Extending a lower bound as orbitals are added: one C=C bond and one C–F σ bond of vinyl fluoride with its C1–C2 bond stretched to 2.05 Å

Vinyl fluoride (C₂H₃F, SMILES C=CF, with its heavy atoms numbered from the left), with its C1–C2 bond stretched from 1.31 to 2.05 Å. Bond lengths in Å: C2–F 1.34. We keep 6 electrons in 6 localized RHF/cc-pVDZ orbitals, and freeze the other 18. Filled in the mean field: 1 = σ(C2–F), 2 = σ(C1–C2), 3 = π(C1–C2). Empty: 4 = π*(C1–C2), 5 = σ*(C1–C2), 6 = σ*(C2–F).

Let a_p and b_p remove an up and a down electron from orbital p, and E_pq = a_p†a_q + b_p†b_q. Then H = Σ h_pq E_pq + ½ Σ (pq|rs) (E_pq E_rs − δ_qr E_ps) is defined by these rounded integrals, with h_pq = h_qp and (pq|rs) = (qp|rs) = (rs|pq). Any others are set to zero. That can drop small repulsion integrals, apart from their mean field, which we add to h. With that and the rounding, this H is only a model of the active space. Energies are in millihartree.
h11 = −3380, h22 = −2623, h33 = −1952, h44 = −2179, h55 = −2090, h66 = −2178, h12 = −137, h15 = 3, h16 = −47, h25 = 196, h26 = −62, h34 = 243, h56 = 63
(11|11) = 933, (11|22) = 360, (11|33) = 268, (11|44) = 408, (11|55) = 320, (11|66) = 717, (22|22) = 573, (22|33) = 389, (22|44) = 438, (22|55) = 512, (22|66) = 421, (33|33) = 392, (33|44) = 372, (33|55) = 421, (33|66) = 294, (44|44) = 457, (44|55) = 421, (44|66) = 442, (55|55) = 563, (55|66) = 362, (66|66) = 657
(12|12) = 9, (13|13) = 4, (14|14) = 12, (15|15) = 10, (16|16) = 181, (23|23) = 36, (24|24) = 34, (25|25) = 143, (26|26) = 31, (34|34) = 133, (35|35) = 22, (36|36) = 8, (45|45) = 27, (46|46) = 26, (56|56) = 20
(11|12) = 22, (11|15) = 37, (11|16) = −146, (11|25) = −97, (11|26) = 49, (11|34) = −115, (11|56) = −38, (22|12) = 5, (22|15) = −16, (22|16) = 70, (22|25) = −65, (22|26) = −12, (22|34) = −44, (22|56) = 6, (33|12) = −2, (33|15) = −13, (33|16) = 36, (33|25) = 32, (33|26) = −4, (33|34) = 49, (33|56) = 4, (44|12) = 9, (44|15) = −3, (44|16) = 55, (44|25) = −57, (44|26) = 2, (44|34) = −58, (44|56) = 4, (55|12) = −2, (55|15) = −20, (55|16) = 50, (55|25) = 35, (55|26) = −6, (55|34) = 38, (55|56) = 5, (66|12) = 18, (66|15) = 22, (66|16) = −31, (66|25) = −122, (66|26) = 23, (66|34) = −128, (66|56) = −14
(12|15) = −4, (12|16) = 12, (12|25) = −14, (12|26) = 14, (12|34) = −11, (12|56) = −10, (13|14) = −6, (13|23) = 2, (13|24) = −6, (13|35) = −3, (13|36) = 5, (13|45) = 2, (13|46) = −9, (14|23) = −7, (14|24) = 8, (14|35) = 2, (14|36) = −8, (14|45) = −6, (14|46) = 12, (15|16) = −21, (15|25) = −7, (15|26) = −6, (15|34) = −10, (15|56) = 5, (16|25) = −32, (16|26) = −7, (16|34) = −27, (16|56) = 17, (23|24) = −20, (23|35) = 4, (23|36) = 5, (23|45) = 28, (23|46) = −9, (24|35) = 19, (24|36) = −7, (24|45) = −17, (24|46) = 12, (25|34) = 107, (26|34) = −3, (26|56) = −22, (35|36) = −2, (35|45) = 3, (35|46) = 4, (36|45) = 4, (36|46) = −14, (45|46) = −7

We have numbered the empty orbitals roughly in order of falling occupation, from a preliminary diagonalization of the whole active space. We begin with orbitals 1 to 5, dropping every term of H that has another, and then bring back orbital 6. H, E₀, the operators and the sums over orbitals always refer to the orbitals kept so far.

E₀ is the lowest energy of this finite-basis H for 6 electrons with total spin 0. ⟨H⟩ is linear in the moments γ_pq = ⟨E_pq⟩ and Γ(pq|rs) = ⟨E_pq E_rs⟩ − δ_qr γ_ps, the spin-free one- and two-electron reduced density matrices (RDMs). As H is real, we can take the state to be real, with γ_pq = γ_qp and Γ(pq|rs) = Γ(rs|pq) = Γ(qp|sr). Minimizing ⟨H⟩ over all values of the moments that meet a chosen set of necessary conditions is a semidefinite program, and gives a lower bound (the variational 2-RDM method, or bootstrap).

Our operators are the excitations E_pq, the triplet excitations M_pq = √6 b_p†a_q, the singlet pairs S_pq = b_q a_p + b_p a_q, the triplet pairs T_pq = √6 a_q a_p, the hole pairs S† and T†, and c_p = √2 a_p and c†. The square roots only clear fractions. Averaging a state over all directions of its spin leaves γ and Γ unchanged, so we always do so, for trial states too. Then γ and Γ determine the averages of our operators' products. Normal ordering gives
⟨E_pq†E_rs⟩ = δ_pr γ_qs + Γ(qp|rs)
⟨M_pq†M_rs⟩ = 3δ_pr γ_qs − Γ(qp|rs) − 2Γ(qs|rp)
⟨S_pq†S_rs⟩ = Γ(pr|qs) + Γ(ps|qr)
For holes, add 2δ_pq w_rs + 2δ_rs w_pq − δ_ps w_rq − δ_rq w_ps to each Γ(pq|rs), where w = δ − γ.

The N-representability conditions that we impose are:
- Sum rules, two for the number of electrons and one for the total spin: Σ γ_pp = 6, Σ_r Γ(pq|rr) = 5γ_pq and Σ_r Γ(pr|rq) = −γ_pq.
- Box bounds: 0 ≤ γ_pp ≤ 2, 0 ≤ Γ(pp|qq) ≤ 4, and any other γ is within ±1 and Γ within ±2.
- ⟨A†A⟩ ≥ 0 for each single operator A above.
- The square O†O has ⟨O†O⟩ ≥ 0 for every real combination O of the operators in a chosen basis, so that their moment matrix ⟨A†B⟩ is positive semidefinite. It has a block for each type of operator, and the constant 1 counts as type E. Complete blocks give the P (S, T), Q (S†, T†) and G (E, M) conditions.

This H is small enough to diagonalize, so we do that first. To make a trial state, we take the main kets of the exact lowest state, and optimize and round their amplitudes. This trial state, which we don't normalize, gives an upper bound. In its kets, pq creates the singlet pair a_p†b_q† + a_q†b_p†, and pp creates a_p†b_p†.
ψ = 100|11 22 33⟩ − 36|11 22 44⟩ − 18|11 22 34⟩ − 13|11 33 55⟩ + 8|11 23 45⟩ + 8|11 25 33⟩ + 8|11 44 55⟩ − 5|11 25 34⟩ − 4|11 25 44⟩ − 3|11 22 55⟩ + 3|11 34 55⟩ − 2|11 33 44⟩ − |12 33 55⟩ + |15 22 34⟩
Its energy is U ≈ −10150.929, and its correlation energy, counted from its first ket, is 109. The orbitals hold 2.00, 1.91, 1.69, 0.31 and 0.09 electrons. By the gap we mean U minus the lower bound, and by a gain or loss a rise or fall of the lower bound. We also solve with complete blocks beforehand, and use that bound and E₀ to judge our progress and decide when to stop.

We start with the operators that come nearest to annihilating ψ, those whose ⟨A†A⟩ in ψ is under 0.5 times its average over all states with this number and spin:
Block E: all but the constant, E11, E22, E33, E34, E41, E42, E43, E51, E52 and E53
Block M: all but M31, M32, M41, M42, M43, M51, M52, M53 and M54
Block S: all but S11, S12, S13, S22, S23 and S33
Block S†: all but S33†, S35†, S44†, S45† and S55†
Block T: all but T12, T13, T14 and T23
Block T†: all but T35† and T45†
Block c: c4, c5
Block c†: c1†, c2†, c3†
The bound is then −11540.

At each step we look for single operators or small groups that would rule out the current minimizer, and shortlist them, mainly by cheap estimates that use ψ. We try each candidate by solving again, and keep the one that raises the bound most per operator. Those that we show or work through are picked afterwards: the winner, and a sample that favours large gains and violations. Choices are made before rounding, and ties or very near ties are broken arbitrarily. Gains, losses and computed bounds follow from the rounded gaps, so a very small gain or loss shows as zero. Moments, matrix entries, weights and other diagnostics are each rounded from unrounded values, so they can disagree in the last digits, or show as zero when small. Numbers are computed in floating point unless they are called proved. Proved bounds are rounded outwards, and the windows between them come from the printed numbers, as do percentages. By the minimizer we mean the optimal moments, taken near their analytic centre if they aren't unique.

The dual solution is a certificate: it writes ⟨H⟩ as the bound plus nonnegative terms, such as weighted squares. A term's slack is its value in ψ, so the slacks add up to the gap and show where the bound, or ψ, falls short. In a tight certificate, an operator's square can therefore have a large weight only if the operator nearly annihilates ψ. A certificate's split into squares isn't unique, so squares that we quote in different places can come from different splits.

Step 1. The gap is 1389. We try 43 candidates, and show 9.
Slack in each block or other part of the certificate, leaving out any that rounds to zero: box bounds 1170, single operators 115, E 14, M 13, S 18, S† 3, T 48, T† 8.
(a) The minimizer has Γ(24|35) = −2 (−0.07 in ψ; coefficient 38 in ⟨H⟩, counting every term with this moment), γ33 = 0.65 (1.69 in ψ), Γ(25|34) = −2 (−0.27 in ψ; coefficient 214 in ⟨H⟩), γ55 = 0.73, Γ(22|55) = 0.52, Γ(25|52) = −0.33, Γ(33|44) = 0.84 and Γ(34|43) = −0.27. For O = M43 − 0.9 M25,
⟨O†O⟩ = [3γ33 − 2Γ(33|44) − Γ(34|43)] + 0.81[3γ55 − 2Γ(22|55) − Γ(25|52)] + 1.8[2Γ(24|35) + Γ(25|34)] = 0.54 + 1.20 − 10.80 = −9.06, against 4.2 in ψ.
Adding M43 would constrain Γ(25|34), Γ(34|34), Γ(24|35), Γ(15|34) and Γ(14|35), whose box-bound terms have slack 370 + 188 + 74 + 39 + 8 = 679. It gains 298.
(b) The minimizer has Γ(24|35) = −2 (−0.07 in ψ; coefficient 38 in ⟨H⟩) and Γ(25|34) = −2 (−0.27 in ψ; coefficient 214 in ⟨H⟩). For A = S23† and B = S45†,
⟨A†A⟩ = 2 − γ22 − γ33 + Γ(22|33) + Γ(23|32) = 0.67
⟨A†B⟩ = Γ(24|35) + Γ(25|34) = −4, ⟨B†B⟩ = 2 − γ44 − γ55 + Γ(44|55) + Γ(45|54) = 0.42
So O = A + B has ⟨O†O⟩ = −6.9, against 1.1 in ψ.
Adding S45† would constrain Γ(25|34), Γ(24|35), Γ(15|34) and Γ(14|35), whose box-bound terms have slack 370 + 74 + 39 + 8 = 491. It gains 133.
(c) The minimizer has Γ(15|25) = 2 (0.02 in ψ; coefficient −14 in ⟨H⟩), Γ(15|34) = 2 (0.03 in ψ; coefficient −20 in ⟨H⟩), Γ(25|43) = −1.28 (0.09 in ψ; coefficient 214 in ⟨H⟩), γ22 = 1.20 and Γ(15|51) = −0.72. For O = E15 − 0.8 E43 − 0.8 E52,
⟨O†O⟩ = [γ55 + Γ(15|51)] + 0.64[γ33 + Γ(34|43)] + 0.64[γ22 + Γ(25|52)] − 1.6Γ(15|34) − 1.6Γ(15|25) + 1.28Γ(25|43) = 0.01 + 0.24 + 0.56 − 3.20 − 3.20 − 1.64 = −7.23, against 2.4 in ψ.
Adding E43 and E52 would constrain Γ(25|34), Γ(25|25), Γ(15|34) and Γ(15|25), whose box-bound terms have slack 370 + 248 + 39 + 28 = 685. They gain 719, and separately they gain 352 and 273.
Gains from other candidates: M42 → 341; M52 → 308; M53 → 293; S22 and S33 → 530; S33†, S44† and S55† → 641; T45† → 20.
We keep E43 and E52.

Step 2. The gap is 670. We try 42 candidates, and show 13.
Slack by part: box bounds 492, E 131, M 13, S 17, S† 2, T 14, T† 1.
Terms with most slack, taking at most one from each block: 133(2 + Γ(34|34)) has 188; the square of E25 + 0.63 E43 + 0.43 E52 − 0.2 E44 + … with weight 169 has 107; 38(2 + Γ(24|35)) has 74.
(a) The minimizer has Γ(34|34) = −2 (−0.58 in ψ; coefficient 133 in ⟨H⟩), Γ(25|43) = −0.59 (0.09 in ψ; coefficient 214 in ⟨H⟩), γ33 = 1.53, γ44 = 0.49, γ55 = 0.50, Γ(25|34) = −0.93, Γ(25|52) = 0.32 and Γ(34|43) = 0.16. For O = E34 + 0.8 E43 + 0.6 E25,
⟨O†O⟩ = [γ44 + Γ(34|43)] + 0.64[γ33 + Γ(34|43)] + 0.36[γ55 + Γ(25|52)] + 1.6Γ(34|34) + 1.2Γ(25|43) + 0.96Γ(25|34) = 0.65 + 1.08 + 0.30 − 3.20 − 0.71 − 0.89 = −2.77, against 0.44 in ψ.
Adding E34 would constrain Γ(34|34), whose box-bound term has slack 188. It gains 303.
(b) The minimizer has Γ(34|34) = −2 (−0.58 in ψ; coefficient 133 in ⟨H⟩) and Γ(24|35) = −2 (−0.07 in ψ; coefficient 38 in ⟨H⟩). For A = M43, B = M34 and C = M25,
⟨A†A⟩ = 3γ33 − 2Γ(33|44) − Γ(34|43) = 3.99
⟨A†B⟩ = −3Γ(34|34) = 6, ⟨B†B⟩ = 3γ44 − 2Γ(33|44) − Γ(34|43) = 0.87
⟨A†C⟩ = −2Γ(24|35) − Γ(25|34) = 4.93, ⟨B†C⟩ = −2Γ(23|45) − Γ(25|43) = 0.18, ⟨C†C⟩ = 3γ55 − 2Γ(22|55) − Γ(25|52) = 0.48
So O = A − 0.9B − 0.8C has ⟨O†O⟩ = −13, against 1.9 in ψ.
Adding M43 would constrain Γ(34|34), Γ(24|35), γ34 and Γ(14|35), whose box-bound terms have slack 188 + 74 + 36 + 8 = 306. It gains 306.
(c) The minimizer has Γ(35|35) = −2 (−0.05 in ψ; coefficient 22 in ⟨H⟩), Γ(33|33) = 1.23 and Γ(55|55) = 0.05. For O = S55 + 0.7 S33,
⟨O†O⟩ = 2Γ(55|55) + 0.98Γ(33|33) + 2.8Γ(35|35) = 0.10 + 1.21 − 5.60 = −4.29, against 1.5 in ψ.
Adding S33 would constrain Γ(34|34) and Γ(35|35), whose box-bound terms have slack 188 + 43 = 231. It gains 276.
Gains from other candidates: E22 → 8; E51 → 21; E53 → 145; M41 → 61; M41, M42 and M53 → 264; M42 → 186; S12 → 32; S23 → 98; S44† → 164; T12 → 1.
We keep M43, which moves an electron from π(C1–C2) to π*(C1–C2) and flips its spin. To see why M34 and M43 go together, note that M34|11 22 44⟩ = −M43|11 22 33⟩. These kets have amplitudes −36 and 100 in ψ, so they cancel in M34 − 0.36 M43. Its square averages to 0.040 in ψ, against 0.68 for M34 alone. The new certificate has M43 in the square of M34 − 0.73 M43 − 0.57 M44 + 0.43 M25 + …, with weight 31, and its cross terms with M43 supply all of the coefficient 133 of Γ(34|34) in ⟨H⟩.

In tables, O combines the new operators, and perhaps some already in the basis, so that its square has a negative average at the minimizer.

Steps 3 to 10, showing only what we keep:
step | gap | add | O | ⟨O†O⟩ | in ψ | gain
3 | 364 | E34 | E34 + 0.9 E25 + 0.7 E43 + 0.6 E52 | −2.2 | 0.48 | 129
4 | 235.0 | S44† | S44† + 0.9 S11† + 0.9 S12† | −12 | 3.2 | 122.2
5 | 112.8 | E53 | E35 + 0.7 E53 | −2.0 | 0.74 | 53.1
6 | 59.7 | S55† | S11† + 0.7 S55† | −4.0 | 1.8 | 28.6
7 | 31.1 | S33† | S34† + 0.9 S33† | −0.42 | 0.092 | 11.4
8 | 19.74 | M52 | M25 + 0.8 M34 − 0.4 M43 − 0.3 M52 | −0.32 | 0.081 | 4.24
9 | 15.50 | S45† | S23† − 0.5 S24† + 0.3 S45† | −0.11 | 0.038 | 3.56
10 | 11.94 | E22, E33 | E55 − 0.9 E44 + 0.8 E22 − 0.8 E33 | −0.27 | 0.021 | 3.95

With 12 operators added, the gap is 7.99. We stop here, and accept this gap against the 5.92 that complete blocks would leave. We try removing each operator in turn, and drop 36 that add little. We keep these, with a gap of 8.29:
Block E: all but the constant, E11, E31, E41, E42 and E51
Block M: M12, M15, M22, M25, M33, M34, M43, M44, M52
Block S†: all but S35†
Block T†: T25†, T34†

The sum-of-squares certificate for the conditions that we chose, rounded to rational numbers and verified in exact arithmetic, proves E₀ ≥ −10159.22.

With the trial state, we have proved −10159.22 ≤ E₀ ≤ −10150.92, a window of 8.30, or 7.6% of ψ's correlation energy. Our earlier diagonalization gave E₀ ≈ −10151.65, so the lower bound is off by 7.57 and the upper by 0.73.

Now bring back orbital 6, σ*(C2–F). That can lower E₀, so the last lower bound need not hold.

As before, we first diagonalize H, solve with complete blocks, and make a trial state:
ψ = 100|11 22 33⟩ − 36|11 22 44⟩ − 18|11 22 34⟩ − 13|11 33 55⟩ + 9|11 25 33⟩ + 8|11 23 45⟩ + 8|11 44 55⟩ − 7|22 33 66⟩ − 5|11 25 34⟩ − 4|11 25 44⟩ − 3|11 22 55⟩ + 3|11 34 55⟩ + 3|22 44 66⟩ − 2|11 33 44⟩ − |11 23 46⟩ − |11 33 66⟩ − |12 33 55⟩ − |13 22 46⟩ − |15 22 33⟩ + |15 22 34⟩ + |16 25 33⟩ + |22 33 56⟩ + |22 34 66⟩ − |23 45 66⟩ − |25 33 66⟩ + |33 55 66⟩
Its energy is U ≈ −10166.265, and its correlation energy, counted from its first ket, is 124. The orbitals hold 1.99, 1.90, 1.69, 0.31, 0.10 and 0.01 electrons.

With the basis that we have, the bound is −15371.

No operator in the basis acts on the new orbital yet. So for as long as box bounds account for over 30% of the gap, we try whole classes of operators that do, and keep the class that gains most per operator if it closes at least a fifth of the gap. The gap is 5205.
Terms with most slack: 323(2 − Γ(11|16)) has 646; 181(2 + Γ(16|16)) has 336; 119(2 + Γ(16|22)) has 238.
The off-diagonal moments that lower the minimizer's energy most, relative to ψ, are Γ(11|16) = 2 (0.00 in ψ; coefficient −292 in ⟨H⟩), Γ(25|66) = 2 (0.00 in ψ; coefficient −244 in ⟨H⟩), Γ(34|66) = 1.86 (0.00 in ψ; coefficient −256 in ⟨H⟩) and Γ(16|16) = −2 (−0.14 in ψ; coefficient 181 in ⟨H⟩).
add | gain
E16, E26, E36, E46, E56 | 2300
E16, E26, E36, E46, E56, E61, E62, E63, E64, E65, E66 | 4228
E61, E62, E63, E64, E65 | 2077
M16, M26, M36, M46, M56 | 1968
M16, M26, M36, M46, M56, M61, M62, M63, M64, M65, M66 | 3570
M61, M62, M63, M64, M65 | 1663
S16, S26, S36, S46, S56, S66 | 633
S16†, S26†, S36†, S46†, S56†, S66† | 3731
T16, T26, T36, T46, T56 | 170
T16†, T26†, T36†, T46†, T56† | 39
We keep S16†, S26†, S36†, S46†, S56† and S66†.

The gap is 1474.
Terms with most slack: 86(2 − Γ(12|61)) has 172; the square of M33 − 0.94 M34 + 0.8 M44 − 0.42 M43 + … with weight 40 has 102.
Off the diagonal, the energy is lowered most by Γ(25|66) = 2 (0.00 in ψ; coefficient −244 in ⟨H⟩), Γ(34|66) = 1.88 (0.00 in ψ; coefficient −256 in ⟨H⟩), Γ(16|22) = −2 (0.00 in ψ; coefficient 140 in ⟨H⟩) and Γ(11|34) = 0.78 (−0.39 in ψ; coefficient −230 in ⟨H⟩).
add | gain
E16, E26, E36, E46, E56 | 944
E16, E26, E36, E46, E56, E61, E62, E63, E64, E65, E66 | 1428
E61, E62, E63, E64, E65 | 724
M16, M26, M36, M46, M56 | 929
M16, M26, M36, M46, M56, M61, M62, M63, M64, M65, M66 | 1115
M61, M62, M63, M64, M65 | 391
S16, S26, S36, S46, S56, S66 | 238
T16, T26, T36, T46, T56 | 237
T16†, T26†, T36†, T46†, T56† | 29
We keep E16, E26, E36, E46 and E56.

If a square averages to −v at the minimizer, forcing it up to zero should raise the bound by about kv²/2, where k is its stiffness. A new operator often gains more than that, since it allows other squares too. One extra solve gives the stiffness of every square: 1/k = gᵀ(∇²Φ)⁻¹g, where g is the gradient of that average with respect to the independent moments, and Φ = −μ Σ log det is the interior-point solver's barrier, summed over the blocks and scalar inequalities, at the central path's point with μ = gap/200. These estimates can be a poor guide, so we leave them out at steps where box bounds account for much of the gap.

Step 1. The gap is 530. We try 31 candidates, and show 8.
Terms with most slack: the square of S26† − 0.85 S56† − 0.66 S16† + 0.39 S11† + … with weight 62 has 134; the square of M44 + 0.92 M33 − 0.81 M34 − 0.5 M43 + … with weight 26 has 82.
(a) The minimizer has Γ(22|33) = 0.87 (3.26 in ψ) and Γ(25|33) = −0.50 (0.28 in ψ; coefficient 64 in ⟨H⟩). For A = S35†, B = S23† and C = S45†,
⟨A†A⟩ = 2 − γ33 − γ55 + Γ(33|55) + Γ(35|53) = 0.22
⟨A†B⟩ = −γ25 + Γ(23|35) + Γ(25|33) = −0.93, ⟨B†B⟩ = 2 − γ22 − γ33 + Γ(22|33) + Γ(23|32) = 0.27
⟨A†C⟩ = −γ34 + Γ(34|55) + Γ(35|54) = −0.99, ⟨B†C⟩ = Γ(24|35) + Γ(25|34) = 0.03, ⟨C†C⟩ = 2 − γ44 − γ55 + Γ(44|55) + Γ(45|54) = 0.36
So O = A + 0.7B + 0.7C has ⟨O†O⟩ = −2.1, against 0.91 in ψ.
Adding S35† would give the enlarged matrix the lowest eigenvalue −1.3, whose eigenvector's square has stiffness 160, which suggests a gain of 135. It gains 121.
(b) The minimizer has Γ(25|33) = −0.50 (0.28 in ψ; coefficient 64 in ⟨H⟩), γ25 = 0.43 (0.18 in ψ; coefficient 392 in ⟨H⟩), Γ(33|33) = 0.87 (1.60 in ψ), γ22 = 1.10, γ33 = 1.24, γ55 = 0.66, Γ(25|25) = 0.12 and Γ(25|52) = 0.08. For O = E33 + 0.9 E25 + 0.6 E52 − 1.4,
⟨O†O⟩ = [γ33 + Γ(33|33)] + 0.81[γ55 + Γ(25|52)] + 0.36[γ22 + Γ(25|52)] + 1.96 + 3Γ(25|33) − 2.8γ33 + 1.08Γ(25|25) − 4.2γ25 = 5.09 (diagonal) − 6.65 (cross terms) = −1.56, against 1.1 in ψ.
Adding the constant would give eigenvalue −0.72 and stiffness 2300, so we expect 596, except that a gain can't exceed the gap. It gains 447.
Gains from other candidates: E64 → 16; E66 → 412; M16 → 13; M26 → 18; M26 and M56 → 194; S36 and S46 → 114.
We keep the constant.

Step 2. The gap is 82.8. We try 30 candidates, and show 9.
Slack by part: single operators 1, E 19, M 2, S† 61.
Terms with most slack: the square of S11† − 0.6 S25† + 0.58 S66† + 0.47 S15† + … with weight 33 has 52.
Off the diagonal, the energy is lowered most by Γ(46|46) = −1.22 (0.00 in ψ; coefficient 26 in ⟨H⟩), Γ(56|56) = −1.31 (0.00 in ψ; coefficient 20 in ⟨H⟩), Γ(25|34) = −0.37 (−0.27 in ψ; coefficient 214 in ⟨H⟩) and Γ(16|16) = −0.25 (−0.14 in ψ; coefficient 181 in ⟨H⟩).
add | lowest eigenvector of the enlarged matrix | eigenvalue −v | eigenvector's square in ψ | k | kv²/2 | gain
E64 | 0.7 E46 + 0.7 E64 + 0.1 E24 + 0.1 E35 + … | −1.1 | 0.14 | 21 | 13 | 13.3
E65 | 0.7 E56 + 0.7 E65 − 0.1 E26 − 0.08 E25 + … | −1.3 | 0.05 | 24 | 20 | 17.9
M46, M64 | 0.7 M46 − 0.7 M64 | −3.2 | 0.43 | 2.4 | 12 | 9.5
M56 | 0.7 M56 − 0.6 M25 + 0.3 M22 − 0.3 M44 + … | −0.080 | 0.034 | 64 | 0.2 | 0.6
M56, M65 | 0.7 M56 − 0.7 M65 − 0.04 M25 + 0.03 M52 + … | −3.8 | 0.16 | 2.7 | 19 | 14.7
M65 | 0.8 M25 + 0.5 M65 + 0.2 M15 − 0.2 M12 + … | −0.084 | 0.065 | 120 | 0.4 | 0.9
S44, S55, S66 | 0.7 S66 + 0.5 S55 + 0.4 S44 | −3.4 | 0.14 | 20 | 116 | 31.3
S44, S66 | 0.7 S66 + 0.7 S44 | −2.2 | 0.21 | 5.6 | 14 | 9.6
T25, T56 | 0.7 T25 − 0.7 T56 | −0.12 | 0.022 | 91 | 0.7 | 1.0
We keep E65, which moves an electron from σ*(C1–C2) to σ*(C2–F). The new certificate has E65 in the square of E16 + 0.53 E44 + 0.35 E65 + 0.32 E56 − 0.8 + …, with weight 67, and its cross terms with E65 supply 15 of the coefficient 20 of Γ(56|56) in ⟨H⟩.

Step 3. The gap is 64.9. We try 31 candidates, and show 7.
(a) The minimizer has Γ(36|36) = 0.57 (0.00 in ψ; coefficient 8 in ⟨H⟩), Γ(33|33) = 1.70 and Γ(66|66) = 0.02. For O = S66 − 0.3 S33,
⟨O†O⟩ = 2Γ(66|66) + 0.18Γ(33|33) − 1.2Γ(36|36) = 0.04 + 0.31 − 0.68 = −0.33, against 0.31 in ψ.
Adding S33 and S66 would give eigenvalue −0.30 and stiffness 56, so we expect 2.5. They gain 5.8.
(b) The minimizer has Γ(46|46) = −1.82 (0.00 in ψ; coefficient 26 in ⟨H⟩), γ44 = 0.25, γ66 = 0.02, Γ(44|66) = 0.02 and Γ(46|64) = 0.00. For O = M46 − 0.9 M64,
⟨O†O⟩ = [3γ66 − 2Γ(44|66) − Γ(46|64)] + 0.81[3γ44 − 2Γ(44|66) − Γ(46|64)] + 5.4Γ(46|46) = 0.02 + 0.58 − 9.83 = −9.23, against 0.77 in ψ.
Adding M46 and M64 would give eigenvalue −5.1 and stiffness 6.4, so we expect 83, except that a gain can't exceed the gap. They gain 23.3, though neither helps alone.
Gains from other candidates: E63 → 7.0; E64 → 29.0; M36 and M63 → 6.9; S44 and S66 → 23.2; T34 and T56 → 0.6.
We keep E64, which moves an electron from π*(C1–C2) to σ*(C2–F).

Step 4. The gap is 35.9. We try 30 candidates, and show 7.
(a) The minimizer has Γ(14|36) = 0.15 (0.02 in ψ; coefficient −16 in ⟨H⟩) and Γ(13|36) = −0.08 (0.00 in ψ; coefficient 10 in ⟨H⟩). For A = M16, B = M33, C = M34 and D = M43,
⟨A†A⟩ = 3γ66 − 2Γ(11|66) − Γ(16|61) = 0.084
⟨A†B⟩ = −2Γ(13|36) − Γ(16|33) = 0.029, ⟨B†B⟩ = 3γ33 − 3Γ(33|33) = 0.26
⟨A†C⟩ = −2Γ(13|46) − Γ(16|43) = −0.036, ⟨B†C⟩ = 3γ34 − 3Γ(33|34) = 0.353, ⟨C†C⟩ = 3γ44 − 2Γ(33|44) − Γ(34|43) = 0.75
⟨A†D⟩ = −2Γ(14|36) − Γ(16|34) = −0.320, ⟨B†D⟩ = −3Γ(33|34) = 0.898, ⟨C†D⟩ = −3Γ(34|34) = 1.772, ⟨D†D⟩ = 3γ33 − 2Γ(33|44) − Γ(34|43) = 4.80
So O = A − 0.6B − 0.5C + 0.4D has ⟨O†O⟩ = −0.050, against 0.13 in ψ.
Adding M16 would give eigenvalue −0.066 and stiffness 140, so we expect 0.3. It gains 0.7.
(b) The minimizer has Γ(16|25) = 0.19 (0.03 in ψ; coefficient −64 in ⟨H⟩), Γ(16|16) = −0.27 (−0.14 in ψ; coefficient 181 in ⟨H⟩), γ11 = 1.96, γ22 = 1.88, γ66 = 0.028, Γ(16|52) = −0.02, Γ(16|61) = 0 and Γ(25|52) = 0.04. For O = E16 − 0.1 E52 + 0.1 E61,
⟨O†O⟩ = [γ66 + Γ(16|61)] + 0.01[γ22 + Γ(25|52)] + 0.01[γ11 + Γ(16|61)] − 0.2Γ(16|25) + 0.2Γ(16|16) − 0.02Γ(16|52) = 0.028 + 0.019 + 0.020 − 0.038 − 0.054 + 0.000 = −0.025, against 0.016 in ψ.
Adding E61 would give eigenvalue −0.056 and stiffness 3600, so we expect 5.6. It gains 9.4.
Gains from other candidates: E11 → 0.9; M16 and M61 → 4.4; M56 → 0.5; S34, S44 and S66 → 0.5; S35† → 0.6.
We keep E61, which moves an electron from σ(C2–F) to σ*(C2–F). Note that E16|22 33 66⟩ = E61|11 22 33⟩. These kets have amplitudes −7 and 100 in ψ, so they cancel in E16 + 0.07 E61. Its square averages to 0.0012 in ψ, against 0.011 for E16 alone.

Step 5. The gap is 26.53. We try 30 candidates, and show 10.
Terms with most slack: the square of S11† + 0.61 S22† + 0.22 S33† − 0.17 S16† + … with weight 110 has 5; the square of E25 + 0.69 E55 − 0.64 E16 − 1.77 + … with weight 142 has 3.7.
Off the diagonal, the energy is lowered most by Γ(25|34) = −0.34 (−0.27 in ψ; coefficient 214 in ⟨H⟩), Γ(16|16) = −0.21 (−0.14 in ψ; coefficient 181 in ⟨H⟩) and Γ(11|16) = 0.033 (0.000 in ψ; coefficient −292 in ⟨H⟩).
add | eigenvector | −v | in ψ | k | kv²/2 | gain
E41 | 0.9 E36 − 0.3 E35 − 0.2 E64 − 0.1 E41 + … | −0.016 | 0.036 | 1300 | 0.17 | 0.40
E42 | 0.7 E36 + 0.5 E45 + 0.3 E32 − 0.2 E42 + … | −0.054 | 0.024 | 520 | 0.76 | 1.50
E62 | 0.8 E26 − 0.3 E65 − 0.3 E16 + 0.1 E62 + … | −0.027 | 0.033 | 2900 | 1.1 | 2.27
E66 | 0.6 E34 − 0.4 E66 + 0.3 E33 + 0.3 E43 + … | −0.010 | 0.016 | 2400 | 0.12 | 0.53
M16 | 0.7 M16 − 0.4 M25 − 0.4 M34 + 0.3 M43 + … | −0.10 | 0.031 | 130 | 0.65 | 0.92
M16, M61 | 0.7 M16 − 0.4 M34 − 0.4 M25 + 0.3 M43 + … | −0.17 | 0.031 | 86 | 1.2 | 2.81
M26 | 0.6 M25 + 0.5 M34 − 0.5 M26 − 0.3 M43 + … | −0.0034 | 0.0092 | 100 | <0.01 | 0.00
M65 | 0.6 M44 + 0.5 M12 + 0.4 M34 − 0.3 M65 + … | −0.021 | 0.054 | 270 | 0.06 | 0.22
S34, S44, S66 | 0.7 S66 − 0.7 S34 + 0.3 S44 | −0.11 | 0.025 | 80 | 0.48 | 0.65
S35† | 0.7 S23† + 0.6 S14† − 0.3 S24† + 0.2 S35† + … | −0.011 | 0.011 | 3400 | 0.21 | 0.48
We keep E62, which moves an electron from σ(C1–C2) to σ*(C2–F).

Step 6. The gap is 24.26. We try 31 candidates, and show 10.
Slack by part: single operators 0.4, E 13.7, M 1.2, S† 8.8, T† 0.2.
add | eigenvector | −v | in ψ | k | kv²/2 | gain
E42 | 0.6 E36 + 0.6 E45 − 0.3 E24 − 0.2 E42 + … | −0.048 | 0.021 | 620 | 0.71 | 1.39
E51 | 0.5 E34 + 0.4 E25 + 0.3 E26 − 0.06 E51 + … | −0.0061 | 0.017 | 7800 | 0.15 | 0.77
M16 | 0.7 M16 − 0.5 M25 − 0.4 M34 + 0.3 M43 + … | −0.093 | 0.027 | 150 | 0.65 | 1.20
M16, M61 | 0.7 M16 − 0.4 M34 − 0.4 M25 + 0.3 M43 + … | −0.16 | 0.028 | 91 | 1.2 | 2.54
M21 | 0.6 M44 + 0.5 M12 − 0.4 M25 + 0.2 M21 + … | −0.0074 | 0.050 | 330 | 0.01 | 0.09
M65 | 0.6 M44 + 0.5 M12 + 0.4 M34 − 0.2 M65 + … | −0.020 | 0.052 | 270 | 0.05 | 0.15
S34, S44, S66 | 0.7 S34 − 0.7 S66 − 0.3 S44 | −0.12 | 0.026 | 84 | 0.60 | 0.74
S34, S66 | 0.8 S66 − 0.6 S34 | −0.065 | 0.069 | 86 | 0.18 | 0.22
S35† | 0.7 S23† + 0.6 S14† + 0.2 S35† − 0.2 S24† + … | −0.012 | 0.010 | 3300 | 0.24 | 0.52
T12† | 0.8 T34† + 0.5 T25† + 0.4 T12† | −0.010 | 0.015 | 91 | <0.01 | 0.02
We keep E42, which moves an electron from σ(C1–C2) to π*(C1–C2).

Step 7. The gap is 22.87. We try 29 candidates, and show 9.
add | eigenvector | −v | in ψ | k | kv²/2 | gain
E41 | 0.8 E36 − 0.4 E35 − 0.2 E64 − 0.1 E41 + … | −0.019 | 0.039 | 1200 | 0.22 | 0.53
E63 | 0.7 E14 + 0.5 E46 + 0.3 E24 − 0.1 E63 + … | −0.021 | 0.031 | 1800 | 0.40 | 0.88
E66 | 0.6 E34 − 0.4 E66 − 0.3 E56 + 0.3 E33 + … | −0.0061 | 0.014 | 3900 | 0.07 | 0.32
M11 | 0.7 M11 − 0.5 M12 − 0.4 M33 − 0.3 M22 + … | −0.0064 | 0.014 | 1600 | 0.03 | 0.13
M16 | 0.7 M16 − 0.5 M25 − 0.4 M34 + 0.3 M43 + … | −0.10 | 0.028 | 160 | 0.80 | 1.32
M16, M61 | 0.7 M16 − 0.4 M34 − 0.4 M25 + 0.3 M43 + … | −0.17 | 0.028 | 92 | 1.3 | 2.97
M66 | 0.8 M66 + 0.4 M33 − 0.3 M44 + 0.3 M22 + … | −0.020 | 0.022 | 350 | 0.07 | 0.15
S34, S44, S66 | 0.7 S34 − 0.7 S66 − 0.3 S44 | −0.12 | 0.027 | 89 | 0.64 | 0.79
S35† | 0.7 S23† + 0.6 S14† − 0.3 S24† + 0.2 S35† + … | −0.014 | 0.012 | 3100 | 0.30 | 0.64
We keep M16 and M61. Note that M16|22 33 66⟩ = −M61|11 22 33⟩. These kets have amplitudes −7 and 100 in ψ, so they cancel in M16 − 0.07 M61. Its square averages to 0.0018 in ψ, against 0.032 for M16 alone. The new certificate has M61 in the square of M16 − 0.15 M15 − 0.11 M25 − 0.1 M61 + …, with weight 132, and its cross terms with M61 supply 79 of the coefficient 181 of Γ(16|16) in ⟨H⟩.

Step 8. The gap is 19.90. We try 26 candidates, and show 9.
add | eigenvector | −v | in ψ | k | kv²/2 | gain
E11 | 0.5 E56 − 0.4 E25 + 0.4 E22 − 0.3 E11 + … | −0.0070 | 0.011 | 12000 | 0.29 | 0.68
E51 | 0.6 E34 + 0.4 E56 − 0.3 E26 − 0.06 E51 + … | −0.0057 | 0.016 | 5400 | 0.09 | 0.71
M11 | 0.8 M11 − 0.4 M12 + 0.3 M16 − 0.3 M25 + … | −0.012 | 0.011 | 2300 | 0.17 | 0.63
M51 | 0.7 M16 + 0.6 M25 − 0.2 M15 + 0.04 M51 + … | −0.0082 | 0.011 | 2400 | 0.08 | 0.55
M55 | 0.7 M44 + 0.6 M55 + 0.2 M34 − 0.2 M16 + … | −0.021 | 0.016 | 490 | 0.11 | 0.79
M65 | 0.7 M12 − 0.5 M15 + 0.3 M16 − 0.1 M65 + … | −0.0027 | 0.021 | 1800 | 0.01 | 0.05
S33, S44, S66 | 0.7 S66 + 0.7 S44 + 0.3 S33 | −0.084 | 0.019 | 41 | 0.14 | 0.19
S35† | 0.8 S23† + 0.4 S14† − 0.4 S24† + 0.2 S35† + … | −0.011 | 0.011 | 4400 | 0.27 | 0.51
T15†, T16†, T26† | 0.9 T16† − 0.4 T15† + 0.3 T25† + 0.2 T26† + … | −0.015 | 0.011 | 3000 | 0.34 | 0.85
We keep M55, which flips the spin in σ*(C1–C2).

With 20 operators added, the gap is 19.11. We stop here, and accept this gap against the 11.33 that complete blocks would leave. We try removing each operator in turn, and drop S36†, T25† and T34†, which add little. The gap is then 19.29.

The sum-of-squares certificate for the conditions that we chose, rounded to rational numbers and verified in exact arithmetic, proves E₀ ≥ −10185.57. These are some of its main squares:
weight | operator | slack
355 | E55 + 0.84 E22 + 0.83 E33 − 3.31 + … | 2.0
150 | E25 + 0.38 E34 − 0.34 E22 + 0.5 + … | 1.7
144 | M16 − 0.35 M22 − 0.33 M33 − 0.32 M44 + … | 0.8
74 | E23 + 0.51 E54 + 0.26 E45 − 0.23 E24 + … | 0.9
28 | S33† + 0.36 S44† − 0.15 S15† + 0.09 S55† + … | 0.8
The sum E22 + E55 counts the electrons in σ(C1–C2) and σ*(C1–C2) together, and that number fluctuates much less than its parts: its variance is 0.0054 in ψ, against 0.13 for E55 alone.

With the trial state, we have proved −10185.57 ≤ E₀ ≤ −10166.26, a window of 19.31, or 16% of ψ's correlation energy. Our earlier diagonalization gave E₀ ≈ −10168.42, so the lower bound is off by 17.15 and the upper by 2.16.

Here is a summary, with the gaps that complete blocks would leave, alone and with the T1 and T2 conditions (⟨O†O + OO†⟩ ≥ 0 for every cubic O):
orbitals | operators kept | gap | with P, Q and G | with T1 and T2 too
5 | 45 | 8.29 | 5.92 | 1.194
6 | 62 | 19.29 | 11.33 | 2.774